The spin of six strongly repelling electrons on a seven-site cluster with 14 bonds

The seven sites have one orbital each, and the 14 bonds are 1–2–…–7, 1–6, 1–7, 2–6, 2–7, 3–5, 4–6, 4–7 and 5–7. The Hamiltonian is H = −t Σ hᵢⱼ + U Σ nᵢ↑nᵢ↓, where hᵢⱼ = Σσ (c†ᵢσ cⱼσ + h.c.) hops along a bond. Here t = 1, so energies are in units of t.

This finite Hubbard model holds six electrons, and E(S) is its lowest energy with total spin S. Which spin does the ground state have at large U, and from which U on can that be proved?

Each U that suffices for the proof is rounded up, as are bounds marked ≤. Ratios come from the printed numbers.

The one-electron levels are −4.12753, −1.23265, −0.27057, 1 (twice), 1.19101 and 2.43974. The fully polarized state fills the lowest six, for an energy of −2.4397 at any U. There is one hole, and the product of the matrix elements −t is negative around the loop through sites 1, 2 and 6, so Nagaoka's sign condition fails. Let T be the hopping, P project on states with no doubly occupied site, and Q = 1 − P. At U = ∞ only PTP is left.

S | multiplets in P | in Q | lowest of T | lowest of PTP
0 | 35 | 455 | −11.2615 | −2.9290
1 | 63 | 525 | −9.9909 | −2.9875
2 | 35 | 105 | −7.7583 | −2.7930
3 | 7 | 0 | −2.4397 | −2.4397

The triplet wins at U = ∞, and since that state feels no repulsion, its energy E* ≈ −2.9875 is an upper bound at every U. For another spin, let γ be the height of PTP above E*, and κ the depth of T below E*, so that Q(H − E*)Q ≥ U − κ. With B = QTP, the Schur complement shows that this spin lies above E* once U > κ + ‖B(PTP − E*)⁻¹B†‖, and more crudely once U > κ + ‖B‖²/γ. For S = 0 the crude value is about 8.2740 + 26.97/0.0585. Keeping all of QHQ gives the exact U at which the spin passes E*. Each value is rounded up and verified (0.2 s in all), and covers every larger U. S = 3 has no states in Q, and stays above E*.

S | κ | γ | ‖B‖² | U that suffices: crude | with the resolvent | with all of QHQ
0 | 8.2740 | 0.0585 | 26.97 | 470 | 416 | 406
2 | 4.7708 | 0.1945 | 17.75 | 96.1 | 84.3 | 78.6

So the ground state is a triplet for every U ≥ 406. The crude test asks for 1.16 times that, and the resolvent for 1.02 times. The triplet's own energy is lower at finite U, and an upper bound found at one U holds for all smaller U. Using it in place of E* extends the proof a step at a time.

from U | E(1) ≤ | first other spin to reach it | proved down to U
406 | −3.0425 | 0 | 209
209 | −3.0943 | 0 | 144
144 | −3.1425 | 0 | 111
111 | −3.1884 | 0 | 90.9
90.9 | −3.2327 | 0 | 77.6
77.6 | −3.2744 | 0 | 68.1
68.1 | −3.3142 | 0 | 61
61 | −3.3519 | 0 | 55.4

Together these prove S = 1 for all U ≥ 55.4, where we stop. Uncertified values of E(S) − E*, for the spins that depend on U, are:

U | S = 0 | S = 1 | S = 2
10 | −2.022 | −2.041 | −1.258
20 | −1.068 | −1.085 | −0.575
50 | −0.409 | −0.444 | −0.115
100 | −0.178 | −0.223 | 0.044
200 | −0.060 | −0.112 | 0.124
500 | 0.011 | −0.045 | 0.167
1000 | 0.035 | −0.022 | 0.181

Other electron numbers N < 7 go the same way.

N | E* | other S | κ | γ | ‖B‖² | U with the resolvent | with all of QHQ
2 | −6.8310 (S = 0) | 1 | −1.4708 | 1.4708 | 0.00 | 0 | 0
3 | −7.0692 (S = 1/2) | 3/2 | −1.4385 | 1.4385 | 0.00 | 0 | 0
4 | −6.5493 (S = 0) | 1 | 3.2090 | 0.0269 | 19.53 | 683 | 676
4 | the same | 2 | −1.9186 | 1.9186 | 0.00 | 0 | 0
5 | −5.4400 (S = 1/2) | 3/2 | 3.3183 | 0.5222 | 19.52 | 35.4 | 29.4
5 | the same | 5/2 | −1.8093 | 1.8093 | 0.00 | 0 | 0